Certified correlations of a spin-½ Heisenberg strip with five sites, one triangle and one pendant spin per cell

Each cell n ∈ ℤ has spins aₙ, bₙ, cₙ, dₙ and fₙ of length ½ (ħ = 1), and

H = Σₙ [aₙ·bₙ + bₙ·cₙ + aₙ·cₙ + 0.5 bₙ·dₙ + cₙ·aₙ₊₁ + dₙ·fₙ].

Bound the mean of O = bₙ·dₙ, averaged over n, in every ground state, and then other correlations.

Bounds, including those on probabilities, are rounded outwards (lower ones down, upper ones up). Widths and probabilities come from the printed bounds.

The spectrum of O runs from −0.75 to 0.25. A matrix-product state of bond dimension χ = 48 has energy at most U = −1.9941 per cell. A ground state of H is a trial state for H + tΣₙO, so if that operator's energy is at least L(t), then t⟨O⟩ ≥ L(t) − U.

For t = 0.5, that operator is the sum of the translates of

K = 0.64 a₁·b₁ + 0.36 a₂·b₂ + 0.96 b₁·c₁ + 0.04 b₂·c₂ + 0.78 a₁·c₁ + 0.22 a₂·c₂ + b₁·d₁ + c₁·a₂ + d₁·f₁.

The lowest sectors of K begin at −2.183 for total spin 0, −2.18801 for 1 and −1.876 for 2. So ⟨O⟩ ≥ (−2.189 + 1.9941)/0.5 ≥ −0.390.

For t = −0.5, take

K = 0.65 a₁·b₁ + 0.35 a₂·b₂ + b₁·c₁ + a₁·c₁ + c₁·a₂ + d₁·f₁.

The sectors of K begin at −2.0183 for total spin ½, −1.768 for 3/2, −0.768 for 5/2 and 1.25 for 7/2. The lowest is a root of 320λ³ + 1152λ² + 1136λ + 231. So ⟨O⟩ ≤ (−2.019 + 1.9941)/(−0.5) ≤ 0.050.

Averaged over translations, any state's density matrix on the consecutive sites a₁, b₁, c₁, d₁, f₁, a₂, b₂, c₂, d₂, f₂, a₃ (written a₁…a₃) has equal marginals on its first and last six spins. Minimizing the energy over all such matrices, at round values of t picked with hindsight from the optimization below, gives:

t | L(t) | ⟨O⟩
−1 | −2.012 | ≤ 0.018
−0.5 | −1.988 | ≤ −0.012
−0.2 | −1.9988 | ≤ 0.024
0.2 | −2.0553 | ≥ −0.306
0.5 | −2.137 | ≥ −0.286
1 | −2.354 | ≥ −0.360

With t optimized for each side, and shown rounded, the interval closes as follows. Each row rests on separate certificates, which are not printed. Widths are fractions of the operator's spectral range.

best cluster tried of each length, by L(0) | L(0) | best t (lower, upper) | ⟨O⟩ | width | time
a₁…a₂ | −2.280 | 1.46, −2.84 | −0.553 to 0.200 | 75% | 0.2 s
a₁…b₂ | −2.066 | 0.61, −0.631 | −0.468 to 0.039 | 51% | 0.05 s
a₁…c₂ | −2.053 | 0.5276, −0.667 | −0.377 to 0.038 | 42% | 0.09 s
c₁…a₃ | −2.050 | 0.5148, −0.678 | −0.355 to 0.038 | 39% | 0.2 s
a₁…f₂ | −2.049 | 0.514, −0.68 | −0.347 to 0.038 | 39% | 0.3 s
a₁…a₃ | −2.021 | 0.369, −0.44 | −0.278 to −0.013 | 27% | 2 s

Without any U, a₁…a₃ allows −0.75 to 0.25; with U = −0.99999 (χ = 1), −0.75 to 0.25; with U = −1.667 (χ = 2), −0.648 to 0.224; with U = −1.957 (χ = 4), −0.357 to 0.050.

The same method bounds other means. The last two columns, from the density matrix that gives L(0) and from the trial state, are uncertified.

operator | spectral range | proved on a₁…a₃ | width | at L(0) | trial state
aₙ·bₙ | 1 | −0.456 to −0.232 | 22% | −0.344 | −0.329
aₙ·cₙ | 1 | −0.177 to 0.137 | 31% | 0.010 | 0.0002
bₙ·dₙ | 1 | −0.278 to −0.013 | 27% | −0.140 | −0.144
cₙ·aₙ₊₁ | 1 | −0.629 to −0.473 | 16% | −0.555 | −0.542
dₙ·fₙ | 1 | −0.75 to −0.654 | 9.6% | −0.725 | −0.723
cₙ·dₙ | 1 | −0.046 to 0.137 | 18% | 0.054 | 0.053
fₙ·aₙ₊₁ | 1 | −0.064 to 0.126 | 19% | 0.039 | 0.037
cₙ·fₙ | 1 | −0.171 to 0.044 | 22% | −0.058 | −0.057
dₙ·aₙ₊₁ | 1 | −0.146 to 0.059 | 21% | −0.038 | −0.037

These averages over n have consequences. The spins cₙ and aₙ₊₁ are entangled for at least some n, as −0.473 < −0.25, the limit for separable states, and form a singlet with mean probability 72.3 to 87.9%. The spins dₙ and fₙ are entangled for at least some n, as −0.654 < −0.25, and form a singlet with mean probability 90.4 to 100.0%. The signs of ⟨aₙ·cₙ⟩, ⟨cₙ·dₙ⟩, ⟨fₙ·aₙ₊₁⟩, ⟨cₙ·fₙ⟩ and ⟨dₙ·aₙ₊₁⟩ stay open.